A particle in a polyiamond of 25 triangles

·· ·· ▲A ·· ▲B ·· ▲C ·· ··
·· ·· ▼D ▲E ▼F ▲G ▼H ▲I ··
·· ▼J ▲K ▼L ▲M ▼N ▲O ▼P ▲Q
▼R ▲S ▼T ▲U ▼V ▲W ▼X ▲Y ··

These equilateral triangles of side 1 are joined along their common edges. Bound the lowest eigenvalue λ₁ of the continuum −∇² with hard walls. How fast do the bounds converge?

Bounds are rounded outwards (lower ones down, upper ones up), and the tabulated levels μ are rounded down. Gaps and errors come from the printed numbers.

The area is 25√3/4, so Faber–Krahn gives λ₁ ≥ 1.678. Along the three lattice directions, chord lengths ℓ are at most (4, 4, 4) in L, M, N and V; (4, 4, 3) in E, F, G, O, W and X; (4, 3, 3) in H and P. Each chord costs at least π²/ℓ², |∇ψ|² is 2/3 of the three squared derivatives' sum, and no triangle, listed or not, has a smaller Σ1/ℓ² than the first, so λ₁ ≥ (2π²/3)(1/16 + 1/16 + 1/16) ≥ 1.233.

Crouzeix–Raviart functions are linear on each triangle and match only at edge midpoints. Their lowest level μ obeys μu = 16u − 4s, where s sums u over the other edges of an edge's two triangles. By Collatz–Wielandt, the largest s/u for any positive u on the 28 inner edges bounds μ from below:

edge | u | s | s/u ≤
AD | 12 | 40 | 3.334
BF | 36 | 60 + 67 = 127 | 3.528
CH | 26 | 59 + 33 = 92 | 3.539
DE | 40 | 12 + 60 + 69 = 141 | 3.525
EF | 60 | 36 + 40 + 69 + 67 = 212 | 3.534
EL | 69 | 40 + 60 + 62 + 82 = 244 | 3.537
FG | 67 | 36 + 60 + 59 + 83 = 238 | 3.553
GH | 59 | 26 + 67 + 83 + 33 = 209 | 3.543
GN | 83 | 67 + 59 + 89 + 79 = 294 | 3.543
HI | 33 | 26 + 59 + 31 = 116 | 3.516
IP | 31 | 33 + 53 + 24 = 110 | 3.549
JK | 29 | 62 + 40 = 102 | 3.518
KL | 62 | 69 + 29 + 40 + 82 = 220 | 3.549
KT | 40 | 29 + 62 + 22 + 29 = 142 | 3.550
LM | 82 | 69 + 62 + 89 + 71 = 291 | 3.549
MN | 89 | 83 + 82 + 71 + 79 = 315 | 3.540
MV | 71 | 82 + 89 + 40 + 41 = 252 | 3.550
NO | 79 | 83 + 89 + 53 + 54 = 279 | 3.532
OP | 53 | 31 + 79 + 54 + 24 = 188 | 3.548
OX | 54 | 79 + 53 + 34 + 25 = 191 | 3.538
PQ | 24 | 31 + 53 = 84 | 3.500
RS | 7 | 22 | 3.143
ST | 22 | 40 + 7 + 29 = 76 | 3.455
TU | 29 | 40 + 22 + 40 = 102 | 3.518
UV | 40 | 71 + 29 + 41 = 141 | 3.525
VW | 41 | 71 + 40 + 34 = 145 | 3.537
WX | 34 | 54 + 41 + 25 = 120 | 3.530
XY | 25 | 54 + 34 = 88 | 3.520

So μ ≥ 16 − 4×238/67 = 120/67, from FG. Liu's bound 1/λ₁ ≤ 1/μ + (0.1893h)² allows for what such functions miss on triangles of side h. With h = 1 it gives λ₁ ≥ 1.683. From above, take a continuous piecewise linear ψ with these values on the lattice with h = 1/2, where dots lie on the wall:

             ·       ·       ·
           ·   ·   ·   ·   ·   ·
         ·   1   ·   4   ·   3   ·
           ·   4   9  11  10   7   ·
     ·   ·   ·  11  17  18  13   6   ·
       ·   3  10  17  20  17  10   3   ·
 ·   ·   ·   7  13  17  16  11   ·   ·   ·
   ·   1   3   6   9  10   8   4   ·
     ·   ·   ·   ·   ·   ·   ·   ·   ·

With Σψ² = 3719 and Σψψ′ = 9478 over neighbouring pairs, λ₁ ≤ 32(11157 − 9478)/(11157 + 9478) ≤ 2.604. On finer meshes, the same two methods give:

h | edges | μ | lower | upper | gap/upper | time
1/2 | 131 | 2.12537 | 2.0856 | 2.5929 | 20% | 10 ms
1/4 | 562 | 2.2397 | 2.2285 | 2.4186 | 7.9% | 20 ms
1/8 | 2324 | 2.28666 | 2.28373 | 2.35897 | 3.2% | 60 ms
1/16 | 9448 | 2.3062949 | 2.30555 | 2.33644 | 1.3% | 0.5 s (also bounding λ₂ to λ₅)

Given λ₂ ≥ 5.07 from the last mesh, Lehmann–Goerisch with 2357 quartic functions narrows this to 2.32083 ≤ λ₁ ≤ 2.32097.

Against λ₁ ≈ 2.32090, halving h divides the lower bound's error by 2.55, 2.49 and 2.42 in turn, and the upper bound's by 2.78, 2.57 and 2.45. The widest corners are 300°, where ψ grows as r^(3/5), so the factor should tend to 2^(6/5) = 2.30 rather than 4.